Intermediate Hamiltonians for a harmonic trap with a Gaussian plug in two dimensions

In the continuum in two dimensions, H = −½∇² + V(r) (ħ = 1, unit mass), with V(r) = r²/2 + 20e^(−0.5r²). Bound the lowest level E with |m| = 1 and with |m| = 2, by splitting off a solvable harmonic Hamiltonian H₀ and projecting the rest on N functions. Errors, in brackets, are relative to the kinetic energy.

Bounds are rounded outwards (lower ones down, upper ones up). Errors come from the printed numbers.

Write H = H₀ + W with W > 0. By Cauchy–Schwarz, W ≥ Σ|i⟩(B⁻¹)ᵢⱼ⟨j| for any N functions, where Bᵢⱼ = ⟨i|1/W|j⟩. Bazley takes H₀'s lowest eigenstates, so the levels are bounded below by those of an N×N matrix, but capped at the first level of H₀ that is left out. Ritz's upper bound uses ⟨i|W|j⟩ in place of B⁻¹. Integrals and eigenvalues are enclosed in interval arithmetic, and errors are measured from the middle of a validated node count's interval. The tables give that matrix's lowest eigenvalue, the cap, and the resulting bounds.

For |m| = 1, 5.2455783 < E < 5.2455784, with a kinetic energy near 0.640, and the next level is between 7.49622 and 7.49623, with a kinetic energy near 1.69. The base potential 0.5r² − 0.25 leaves W = 0.25 + 20e^(−0.5r²). H₀'s levels begin 7/4, 3.75 and 5.75, and its first two reduced radial functions are r^(3/2) e^(−r²/2) and (1 − r²/2)r^(3/2) e^(−r²/2). In the first, ⟨1/W⟩ ≈ 0.171916, whose inverse 5.81679 replaces ⟨W⟩ = 329/36 ≈ 9.13889. For N = 2, with normalized functions, B ≈ [[0.1719161, −0.1723367], [−0.1723367, 0.5775809]] and B⁻¹ ≈ [[8.29911, 2.47626], [2.47626, 2.47022]].
N | matrix's lowest | cap | lower | Ritz | lower, next level
1 | 7.567 | 3.75 | 3.75 (234%) | 10.89 (882%) | 3.75 (222%)
2 | 5.0047 | 5.75 | 5.004 (38%) | 6.190 (148%) | 5.75 (103%)
3 | 5.2284 | 7.75 | 5.228 (2.7%) | 5.264 (2.9%) | 7.21 (17%)
4 | 5.2284 | 9.75 | 5.228 (2.7%) | 5.2542 (1.3%) | 7.460 (2.1%)
6 | 5.24438 | 55/4 | 5.2443 (0.20%) | 5.245661 (0.013%) | 7.478 (1.1%)
The cap sets the lower bound on E at N = 1.

Lowering the base to 0.5r² − 3.2 makes W more nearly constant, but lowers the caps. In its lowest state, ⟨1/W⟩ ≈ 0.0985570, whose inverse 10.1464 replaces ⟨W⟩ = 544/45 ≈ 12.0889. For N = 2, with normalized functions, B ≈ [[0.0985570, −0.0464211], [−0.0464211, 0.163993]] and B⁻¹ ≈ [[11.7073, 3.31396], [3.31396, 7.03590]].
N | matrix's lowest | cap | lower | Ritz | lower, next level
1 | 8.946 | 0.8 | 0.80 (695%) | 10.89 (882%) | 0.80 (396%)
2 | 5.5986 | 2.8 | 2.80 (382%) | 6.190 (148%) | 2.80 (278%)
3 | 5.24327 | 4.8 | 4.800 (70%) | 5.264 (2.9%) | 4.80 (160%)
4 | 5.24304 | 6.8 | 5.2430 (0.40%) | 5.2542 (1.3%) | 6.80 (41%)
6 | 5.245442 | 10.8 | 5.24544 (0.022%) | 5.245661 (0.013%) | 7.4937 (0.15%)
The cap sets the lower bound on E at N = 1, 2 and 3.
The lowered base gives the better lower bound on E at N = 4 and 6.

For |m| = 2, 5.493480 < E < 5.493481, with a kinetic energy near 0.885, and the next level is between 7.75083 and 7.75084, with a kinetic energy near 1.95. With the base 0.5r² − 0.25, H₀'s levels begin 2.75, 4.75 and 6.75, and its first two reduced radial functions are r^(5/2) e^(−r²/2) and (1 − r²/3)r^(5/2) e^(−r²/2). In the first, ⟨1/W⟩ ≈ 0.2937766, whose inverse 3.40395 replaces ⟨W⟩ = 667/108 ≈ 6.17593. For N = 2, with normalized functions, B ≈ [[0.2937766, −0.3045668], [−0.3045668, 0.8759712]] and B⁻¹ ≈ [[5.32250, 1.85058], [1.85058, 1.78502]].
N | matrix's lowest | cap | lower | Ritz | lower, next level
1 | 6.1539 | 4.75 | 4.750 (84%) | 8.93 (388%) | 4.75 (154%)
2 | 5.2999 | 6.75 | 5.299 (22%) | 5.830 (38%) | 6.75 (51%)
3 | 5.4611 | 8.75 | 5.461 (3.7%) | 5.4994 (0.67%) | 7.43 (16%)
4 | 5.49057 | 43/4 | 5.4905 (0.34%) | 5.4950 (0.17%) | 7.687 (3.3%)
6 | 5.49196 | 59/4 | 5.4919 (0.18%) | 5.49374 (0.029%) | 7.7450 (0.30%)
The cap sets the lower bound on E at N = 1.

Lowering the base to 0.5r² − 3.2 makes W more nearly constant, but lowers the caps. In its lowest state, ⟨1/W⟩ ≈ 0.1313817, whose inverse 7.61141 replaces ⟨W⟩ = 1232/135 ≈ 9.12593. For N = 2, with normalized functions, B ≈ [[0.1313817, −0.05673089], [−0.05673089, 0.1878128]] and B⁻¹ ≈ [[8.75308, 2.64396], [2.64396, 6.12309]].
N | matrix's lowest | cap | lower | Ritz | lower, next level
1 | 7.411 | 1.8 | 1.80 (417%) | 8.93 (388%) | 1.80 (305%)
2 | 5.5754 | 3.8 | 3.80 (191%) | 5.830 (38%) | 3.80 (203%)
3 | 5.49232 | 5.8 | 5.4923 (0.13%) | 5.4994 (0.67%) | 5.80 (100%)
4 | 5.492755 | 7.8 | 5.49275 (0.083%) | 5.4950 (0.17%) | 7.7491 (0.089%)
6 | 5.493184 | 11.8 | 5.49318 (0.034%) | 5.49374 (0.029%) | 7.7492 (0.084%)
The cap sets the lower bound on E at N = 1 and 2.
The lowered base gives the better lower bound on E at N = 3, 4 and 6.